An image state above a polarizable sheet in a pressing field

A sheet with screening length r₀ = 25 gives v = 0.25/z − 0.25∫₀^∞ e^(−t) dt/(z + 12.5t). In atomic units H = −½ d²/dz² + V on the continuum z > 0, with a hard wall at 0 and V = −v + 0.001z. Enclose E, the second level.

Bounds are rounded outwards (lower ones down, upper ones up), and coefficients so as to raise the parabola. Gaps and percentages come from the printed numbers.

Near 0, v ≈ 0.25/z − 0.02 ln(7.018/z), and far out v ≈ 3.125/z² − 78.125/z³. Since V ≥ −0.25/z, the Coulomb level with one node, n = 2, gives E ≥ −0.25²/(2·2²) = −1/128. V is concave in z², so it lies below the parabola 0.00397 + 0.00003034z² that touches at z = 21. Its frequency is ω = √0.00006068, so E ≤ 0.00397 + 3.5ω ≤ 0.03124.

Some values, each from the unrounded v:
z | z·v | V | parabola
0.5 | 0.222 | −0.444 | 0.00398
2 | 0.184 | −0.0899 | 0.00409
4 | 0.155 | −0.0349 | 0.00446
9 | 0.117 | −0.00399 | 0.00643
10 | 0.112 | −0.00118 | 0.00700
20 | 0.0790 | 0.0160 | 0.0161
30 | 0.0619 | 0.0279 | 0.0313
40 | 0.0511 | 0.0387 | 0.0525
90 | 0.0277 | 0.0897 | 0.250

Temple's E ≥ ⟨H⟩ − variance/(ρ − ⟨H⟩) needs a floor ρ under all but two levels. Counting nodes in a staircase below V gives ρ = 0.0358.

Lehmann's and Ritz's bounds from z (1 + (α − 0.25)z)exp(−αz), with a geometric sequence of α chosen afresh in each row. The moments (uncertified) are Ritz's, and the variance is that of the mixture with the highest Temple bound. Gaps are relative to the last ⟨v⟩.
functions | first α | ratio | ⟨z⟩ | ⟨v⟩ | variance | lower | upper | gap/⟨v⟩ | seconds, given the α
2 | 0.2 | 1.5 | 18.5 | 0.0113 | 3.0e-6 | 0.02201 | 0.02224 | 0.019 | 0.02
3 | 0.2 | 1.3 | 18.1 | 0.0118 | 2.5e-6 | 0.02201 | 0.02220 | 0.016 | 0.02
4 | 0.2 | 1.2 | 17.6 | 0.0121 | 3.6e-6 | 0.02203 | 0.02216 | 0.011 | 0.02
6 | 0.09 | 1.5 | 17.5 | 0.0121 | 2.9e-7 | 0.022069 | 0.022084 | 0.0012 | 0.03
9 | 0.2 | 1.2 | 17.4 | 0.0121 | 1.6e-8 | 0.02207916 | 0.02208013 | 8.0e-5 | 0.04
13 | 0.2 | 1.2 | 17.4 | 0.0121 | 2.2e-9 | 0.02208001 | 0.02208012 | 9.1e-6 | 0.06
18 | 0.1 | 1.2 | 17.4 | 0.0121 | 3.2e-10 | 0.022080081 | 0.022080105 | 2.0e-6 | 0.08

So 0.022080081 ≤ E ≤ 0.022080105. Half of the variance comes from z < 33 with two functions, and from z < 0.071 with 18. Relative to ⟨v⟩, the earlier lower bound falls short of the best upper one by 247% (Coulomb).

Varying the pressing field:
the pressing field | parabola | lower | upper
0.00035 | 0.015242 | 0.009347 | 0.009348
0.0007 | 0.02451 | 0.016606 | 0.016607
0.001 | 0.03124 | 0.022080 | 0.022081
0.0014 | 0.0393 | 0.028734 | 0.028735
0.0028 | 0.0631 | 0.048783 | 0.048786